Is there a bond in the 10mφ state of LiH³⁺?

An electron in ℝ³ has H = −½Δ − 3/r_A − 1/r_B in atomic units, with A and B fixed R apart. In ξ = (r_A+r_B)/R and η = (r_B−r_A)/R, the level that becomes 10m in the united atom, 10mφ, has axial angular momentum m = 3, no node in ξ and 6 nodes in η. With its energy E(R), does W = E + 3/R have a well, or dip under its limit at infinite R?

Bounds are rounded outwards (lower ones down, upper ones up), with the well's depth rounded down and distances after "good to" up. The percentage comes from the printed numbers.

The levels 4fφ, 5gφ, … differ only in η nodes and never cross. At large R the first 6 go to A's n = 4 to 9, so 10mφ ends at −9/200 on A, with n = 10 and parabolic numbers n₁ = 0, n₂ = 6. There W ≈ −0.04500 + 2/R − 30/R² − 650/R³ (uncertified), which repels at long range through the charges 1 and 2 of the fragments.

With E = −2p²/R², 2r_Ar_B(H−E) is the sum of X = −∂(ξ²−1)∂ + 9/(ξ²−1) + p²(ξ²−1) − 4Rξ on ξ > 1 and Y = −∂(1−η²)∂ + 9/(1−η²) + p²(1−η²) − 2Rη on |η| < 1. X's lowest eigenvalue α and Y's seventh β grow with p and cancel at the level, so 10mφ lies above a trial energy exactly when α + β > 0 there. On Laguerre and Legendre series, X and Y are diagonal plus a sum of squares. Dropping the squares beyond a cut gives exact floors under α and β, and zeroing the coefficients beyond it gives ceilings.
An uncertified scan of the curve suggests three distances, and their energies the trial value W = −0.0313, where p² = 1.5R + 0.01565R²:
R = 60, p² ≈ 146.34: α ≥ −185 and β ≥ 188, so α + β ≥ 3.
R = 80, p² ≈ 220.16: α ≤ −245.93 and β ≤ 245.83, so α + β ≤ −0.1.
R = 100, p² ≈ 306.50: α ≥ −307.1 and β ≥ 307.3, so α + β ≥ 0.2.
So W is under −0.0313 at 80 but above it at 60 and 100, and has a minimum between. Shorter cuts at N Laguerre and L Legendre terms show how many that takes:
N | L | W(60) ≥ | W(80) ≤ | W(100) ≥ | well? | time
2 | 12 | −0.04684 | −0.02702 | −0.15436 | undecided | 20 ms
2 | 14 | −0.03734 | −0.03016 | −0.10519 | undecided | 20 ms
2 | 16 | −0.03466 | −0.03110 | −0.06483 | undecided | 20 ms
2 | 18 | −0.03363 | −0.03114 | −0.04270 | undecided | 20 ms
3 | 20 | −0.02922 | −0.03133 | −0.03145 | undecided | 30 ms
4 | 23 | −0.02905 | −0.03134 | −0.03120 | yes | 30 ms

Closer triples narrow it. W(74) is at least 3.4×10⁻⁵ under W(72) and 4.7×10⁻⁷ under W(76). W(75) is at least 2.5×10⁻⁹ under W(74.8) and 2.3×10⁻⁷ under W(75.2). W(74.9) is at least 1.4×10⁻⁹ under W(74.88) and 1.0×10⁻⁹ under W(74.92). So a minimum lies within 0.02 of 74.9, where W ≤ −0.031386.

Here are more enclosures along 10mφ. The kinetic energy T, and W's slope, which the virial theorem gives as −(W+T)/R from unrounded values, are uncertified.
R | E | W + 9/200 | T | slope
45 | [−0.0854, −0.0853] | [0.0262, 0.0264] | 0.0711 | −0.0012
60 | [−0.07905, −0.07904] | [0.01595, 0.01596] | 0.0511 | −0.00037
74 | [−0.07193, −0.07192] | [0.01361, 0.01363] | 0.0319 | −6.6×10⁻⁶
94 | [−0.06314, −0.06313] | [0.01377, 0.01379] | 0.0308 | 4.3×10⁻⁶
114 | [−0.05751, −0.05750] | [0.01380, 0.01382] | 0.0312 | 4×10⁻⁹
190 | [−0.05121, −0.05120] | [0.00957, 0.00959] | 0.0439 | −4.5×10⁻⁵

To cover the gaps between these points, note that the product RE falls as R grows, with slope −T. So a floor under E at R keeps W ≥ −0.03155 inwards as far as (RE + 3)/(−0.03155):
E(114) ≥ −0.05751 gives RW ≥ −3.55614, good to 112.8.
E(112.8) ≥ −0.05779 gives RW ≥ −3.518712, good to 111.6.
E(111.6) ≥ −0.05807 gives RW ≥ −3.480612, good to 110.4.
E(110.4) ≥ −0.05837 gives RW ≥ −3.444048, good to 109.2.
E(109.2) ≥ −0.05866 gives RW ≥ −3.405672, good to 108.
E(108) ≥ −0.05897 gives RW ≥ −3.36876, good to 106.8.
E(106.8) ≥ −0.05928 gives RW ≥ −3.331104, good to 105.6.
E(105.6) ≥ −0.0596 gives RW ≥ −3.29376, good to 104.4.
E(104.4) ≥ −0.05993 gives RW ≥ −3.256692, good to 103.3.
E(103.3) ≥ −0.06024 gives RW ≥ −3.222792, good to 102.2.
In all, 72 steps reach 0, the shortest 0.36 long at R = 74.7. W ≥ −0.03142 takes 163 steps (2.1 s). W ≥ −0.031392 takes 383 steps (5.2 s).

So the least W for R ≤ 114 is in [−0.031392, −0.031386], a gap of 3.0% of the depth 0.000199 that comes next. Leaving the well outwards costs at least 0.000199 hartree, as W(114) ≥ −0.031187. Its bottom is at least 0.013 above −9/200, so this well is only metastable.